A wire network of eight cells at flux 1/10 per square

· · 1 · · ·
· · 2 2 2 ·
· 3 2 2 2 4
5 5 6 2 · ·
· · 7 8 · ·

Equal digits mark the unit squares of one cell, and thin wires follow the cells' outlines. With f = 1/10 flux quanta per square, bound the lowest eigenvalue λ of (−i d/ds − a)², where a is the vector potential along a wire and junctions are Kirchhoff. In a superconductor, λ sets the Little–Parks shift of Tc.

Bounds are rounded outwards (lower ones down, upper ones up). Percentages come from the printed bounds.

From the picture's lower left corner, the junctions are at A(2, 4), B(3, 4), C(2, 3), D(5, 3), E(1, 2), F(2, 2), G(5, 2), H(2, 1), I(3, 1), J(4, 1), K(3, 0). A ring of length P whose flux is δ from an integer costs at least (2πδ/P)². Share out each wire's kinetic energy among rings:

cells enclosed | wires | P | flux | level | share | share×level ≥
1 | AB AB′ | 4 | 1/10 | π²/400 | 1/2 | 0.0123
2 | AB AC BD CF DG FI GJ IJ | 12 | 7/10 | π²/400 | 1/2 | 0.0123
3 | CE CF EF | 4 | 1/10 | π²/400 | 1/2 | 0.0123
4 | DG DG′ | 4 | 1/10 | π²/400 | 1/2 | 0.0123
5 | EF EH FH | 6 | 1/5 | π²/225 | 1/2 | 0.0219
6 | FH FI HI | 4 | 1/10 | π²/400 | 1/2 | 0.0123
7 | HI HK IK | 4 | 1/10 | π²/400 | 1/2 | 0.0123
8 | IJ IK JK | 4 | 1/10 | π²/400 | 1/2 | 0.0123
1, 2, 3, 4, 5, 6, 7, 8 | AB′ AC BD CE DG′ EH GJ HK JK | 22 | 3/2 | π²/484 | 1/2 | 0.0101

No wire's shares may exceed 1 in all, and each wire collects share×level from every ring through it. The phase θ is for later.

wire | cells beside it | ℓ | θ = 2πf∫x dy | share used | cost per probability
AB | 1, 2 | 1 | 0 | 1 | 0.0123 + 0.0123 = 0.0246
AB′ | 1 | 3 | −π/5 | 1 | 0.0123 + 0.0101 = 0.0224
AC | 2 | 1 | −2π/5 | 1 | 0.0123 + 0.0101 = 0.0224
BD | 2 | 3 | −π | 1 | 0.0123 + 0.0101 = 0.0224
CE | 3 | 2 | −π/5 | 1 | 0.0123 + 0.0101 = 0.0224
CF | 2, 3 | 1 | −2π/5 | 1 | 0.0123 + 0.0123 = 0.0246
DG | 2, 4 | 1 | −π | 1 | 0.0123 + 0.0123 = 0.0246
DG′ | 4 | 3 | −6π/5 | 1 | 0.0123 + 0.0101 = 0.0224
EF | 3, 5 | 1 | 0 | 1 | 0.0123 + 0.0219 = 0.0342
EH | 5 | 4 | 0 | 1 | 0.0219 + 0.0101 = 0.0320
FH | 5, 6 | 1 | −2π/5 | 1 | 0.0219 + 0.0123 = 0.0342
FI | 2, 6 | 2 | −3π/5 | 1 | 0.0123 + 0.0123 = 0.0246
GJ | 2 | 2 | −4π/5 | 1 | 0.0123 + 0.0101 = 0.0224
HI | 6, 7 | 1 | 0 | 1 | 0.0123 + 0.0123 = 0.0246
HK | 7 | 2 | −2π/5 | 1 | 0.0123 + 0.0101 = 0.0224
IJ | 2, 8 | 1 | 0 | 1 | 0.0123 + 0.0123 = 0.0246
IK | 7, 8 | 1 | −3π/5 | 1 | 0.0123 + 0.0123 = 0.0246
JK | 8 | 2 | −4π/5 | 1 | 0.0123 + 0.0101 = 0.0224

The cheapest wire bounds the whole, so λ ≥ 0.0224, set by AB′, AC, BD, CE, DG′, GJ, HK and JK. From above, London's trial state has constant modulus. If its phase winds (0, 1, 0, 0, 0, 0, 0, 0) times around the cells, its loop currents 2πj obey Kirchhoff's equations, with lengths as resistances and winding − flux as the source:

4j₁ − j₂ = −1/10
−j₁ + 12j₂ − j₃ − j₄ − 2j₆ − j₈ = 1 − 7/10
−j₂ + 4j₃ − j₅ = −1/10
−j₂ + 4j₄ = −1/10
−j₃ + 6j₅ − j₆ = −1/5
−2j₂ − j₅ + 4j₆ − j₇ = −1/10
−j₆ + 4j₇ − j₈ = −1/10
−j₂ − j₇ + 4j₈ = −1/10

Thus j ≈ (−0.02295, 0.00819, −0.03454, −0.02295, −0.04636, −0.04360, −0.04441, −0.03406), and Σj×(right side) ≈ 0.03198. Times 4π², over the total length 32, this gives λ ≤ 0.03946. The windings (0, 0, 0, 0, 0, 0, 0, 0) give the next-lowest value, 0.1462.

Solving on each wire gives an exact count. The levels below k² number Σ⌊kℓ/π⌋ plus the negative pivots of the Hermitian matrix with diagonal Σ cot kℓ and off-diagonals −Σexp(iθ)/sin kℓ.

Here every kℓ is below π, so only the pivots count.

k | pivots, A to K | count
0.1884 | 12.1, 4.41, 8.52, 7.41, 7.95, 8.95, 2.71, 10.0, 13.0, 4.95, 0.00030 | 0
0.1885 | 12.1, 4.41, 8.51, 7.40, 7.94, 8.94, 2.70, 10.0, 13.0, 4.94, −0.0085 | 1

The count gives 0.035494 ≤ λ ≤ 0.035533. The rings reach 63% of that upper bound, and London's exceeds it by 11%.

The three methods at this and other fields:

flux f | rings' bound, best shares | λ | London's bound | windings
1/20 | 0.0206 | 0.0330 to 0.0331 | 0.0366 | (0, 0, 0, 0, 0, 0, 0, 0)
1/10 | 0.0225 | 0.035494 to 0.035533 | 0.0395 | (0, 1, 0, 0, 0, 0, 0, 0)
1/5 | 0.0352 | 0.104 to 0.105 | 0.157 | (0, 2, 0, 0, 1, 0, 0, 0)
3/10 | 0.0394 | 0.174 to 0.175 | 0.240 | (0, 3, 0, 0, 1, 0, 0, 0)
2/5 | 0.0322 | 0.231 to 0.232 | 0.316 | (0, 3, 0, 0, 1, 0, 1, 0)
1/2 | 0.0617 | 0.248 to 0.249 | 0.409 | (0, 4, 1, 0, 1, 0, 1, 0)